Temple's inequality for a quadratic-plus-quartic potential in four dimensions

(a) A particle in four dimensions has H = −∇² + V with V = r⁴/2 + 9r² (ħ²/2m = 1). E₀ is its lowest energy with angular momentum ℓ = 2. Enclose E₀ from the mean and variance of H in simple states, with a proved bound on the next level.
(b) As in (a), with V = r⁴ + 9r².
(c) As in (a), with V = 2r⁴ + 9r².

Bounds are rounded outwards (lower ones down, upper ones up), and energy variances are rounded up. Gaps and percentages come from the rounded numbers as printed.

(a) Writing ψ = r²Yf(r), with Y a spherical harmonic, makes f a radial function in 8 dimensions, with ∇²f = f″ + 7f′/r and weight r⁷.

Let E₁ be the next level in this sector. The harmonic potential V₀ = 100r²/9 has levels eₙ = (10/3)(4n + 8). Since
  V − V₀ + 9/4 = r⁴/2 − 19r²/9 + 9/4 = (1/2)(r² − 19/9)² + 7/324 ≥ 0
min–max gives E₁ ≥ 40 − 9/4 = 151/4.

If E₁ ≥ ρ, then (H − E₀)(H − ρ) ≥ 0, so a state of mean energy η < ρ and variance σ² gives Temple's bounds η − σ²/(ρ − η) ≤ E₀ ≤ η. Take ρ = 151/4.

For f = φ = e^(−13r²/8), (H − 26)f = (r⁴/2 − 25r²/16)φ. Averaging over the normalized φ², ⟨rⁿ⁺²⟩/⟨rⁿ⟩ = 2(n + 8)/13, so ⟨r²⟩ = 16/13, ⟨r⁴⟩ = 320/169, ⟨r⁶⟩ = 7680/2197 and ⟨r⁸⟩ = 215040/28561. Then
  (f, (H − 26)f) = ⟨r⁴/2 − 25r²/16⟩ = 160/169 − 25/13 = −165/169
  ‖(H − 26)f‖² = ⟨r⁸/4 − 25r⁶/16 + 625r⁴/256⟩ = 53760/28561 − 12000/2197 + 3125/676 = 119165/114244
so η = 26 − 165/169 = 4229/169 and σ² = 119165/114244 − (165/169)² < 0.0899. Thus E₀ ≥ 4229/169 − 0.0899/(151/4 − 4229/169) > 25.0166.

So 25.0166 ≤ E₀ ≤ 25.0237, a gap of 0.028% of the height above the bottom of the well. Numerically (uncertified) E₀ ≈ 25.02037. On the same scale the lower bound misses it by 0.015%, and the upper by 0.013%. By Eckart's inequality this state has a squared overlap of at least (ρ − η)/(ρ − E₀) ≥ (8603/676)/(151/4 − 25.0166) ≥ 0.99944 with the true one.

(b) The harmonic potential V₀ = 49r²/4 has levels eₙ = (7/2)(4n + 8). Since
  V − V₀ + 8/3 = r⁴ − 13r²/4 + 8/3 = (r² − 13/8)² + 5/192 ≥ 0
min–max gives E₁ ≥ 42 − 8/3 = 118/3.

Take ρ = 118/3.

For f = φ = e^(−7r²/4), (H − 28)f = (r⁴ − 13r²/4)φ. Averaging over the normalized φ², ⟨rⁿ⁺²⟩/⟨rⁿ⟩ = (n + 8)/7, so ⟨r²⟩ = 8/7, ⟨r⁴⟩ = 80/49, ⟨r⁶⟩ = 960/343 and ⟨r⁸⟩ = 1920/343. Then
  (f, (H − 28)f) = ⟨r⁴ − 13r²/4⟩ = 80/49 − 26/7 = −102/49
  ‖(H − 28)f‖² = ⟨r⁸ − 13r⁶/2 + 169r⁴/16⟩ = 1920/343 − 6240/343 + 845/49 = 1595/343
so η = 28 − 102/49 = 1270/49 and σ² = 1595/343 − (102/49)² = 761/2401. Thus E₀ ≥ 1270/49 − (761/2401)/(118/3 − 1270/49) > 25.89474.

For f = (1 + 5r²/12)φ with φ = e^(−2r²), (H − 26)f = (5r⁶/12 − 23r⁴/12 + 13r²/6 − 2/3)φ. Averaging over the normalized φ², ⟨rⁿ⁺²⟩/⟨rⁿ⟩ = (n + 8)/8, so ⟨r²⟩ = 1, ⟨r⁴⟩ = 5/4, ⟨r⁶⟩ = 15/8, ⟨r⁸⟩ = 105/32, ⟨r¹⁰⟩ = 105/16 and ⟨r¹²⟩ = 945/64. Then
  ‖f‖² = ⟨25r⁴/144 + 5r²/6 + 1⟩ = 125/576 + 5/6 + 1 = 1181/576
  (f, (H − 26)f) = ⟨25r⁸/144 − 55r⁶/144 − 73r⁴/72 + 17r²/9 − 2/3⟩ = 875/1536 − 275/384 − 365/288 + 17/9 − 2/3 = −883/4608
  ‖(H − 26)f‖² = ⟨25r¹²/144 − 115r¹⁰/72 + 263r⁸/48 − 319r⁶/36 + 29r⁴/4 − 26r²/9 + 4/9⟩ = 2625/1024 − 4025/384 + 9205/512 − 1595/96 + 145/16 − 26/9 + 4/9 = 587/9216
so η = 26 + (−883/4608)/(1181/576) = 244765/9448 and σ² = (587/9216)/(1181/576) − (883/9448)² < 0.0224. Thus E₀ ≥ 244765/9448 − 0.0224/(118/3 − 244765/9448) > 25.90487.

So 25.90487 ≤ E₀ ≤ 25.90655, a gap of 0.0065% of the height above the bottom of the well. Numerically (uncertified) E₀ ≈ 25.905689. On the same scale the lower bounds 25.89474 and 25.90487 miss it by 0.042% and 0.0032%, and the upper bounds 25.91837 and 25.90655 by 0.049% and 0.0033%. By Eckart's inequality the last state has a squared overlap of at least (ρ − η)/(ρ − E₀) ≥ (380569/28344)/(118/3 − 25.90487) ≥ 0.99987 with the true one.

(c) The harmonic potential V₀ = 16r² has levels eₙ = 4(4n + 8). Since
  V − V₀ + 49/8 = 2r⁴ − 7r² + 49/8 = 2(r² − 7/4)² ≥ 0
min–max gives E₁ ≥ 48 − 49/8 = 335/8.

Take ρ = 335/8.

For f = φ = e^(−15r²/8), (H − 30)f = (2r⁴ − 81r²/16)φ. Averaging over the normalized φ², ⟨rⁿ⁺²⟩/⟨rⁿ⟩ = 2(n + 8)/15, so ⟨r²⟩ = 16/15, ⟨r⁴⟩ = 64/45, ⟨r⁶⟩ = 512/225 and ⟨r⁸⟩ = 14336/3375. Then
  (f, (H − 30)f) = ⟨2r⁴ − 81r²/16⟩ = 128/45 − 27/5 = −23/9
  ‖(H − 30)f‖² = ⟨4r⁸ − 81r⁶/4 + 6561r⁴/256⟩ = 57344/3375 − 1152/25 + 729/20 = 99371/13500
so η = 30 − 23/9 = 247/9 and σ² = 99371/13500 − (23/9)² < 0.83. Thus E₀ ≥ 247/9 − 0.83/(335/8 − 247/9) > 27.386.

So 27.386 ≤ E₀ ≤ 27.445, a gap of 0.22% of the height above the bottom of the well. Numerically (uncertified) E₀ ≈ 27.4203. On the same scale the lower bound misses it by 0.13%, and the upper by 0.090%. By Eckart's inequality this state has a squared overlap of at least (ρ − η)/(ρ − E₀) ≥ (1039/72)/(335/8 − 27.386) ≥ 0.9959 with the true one.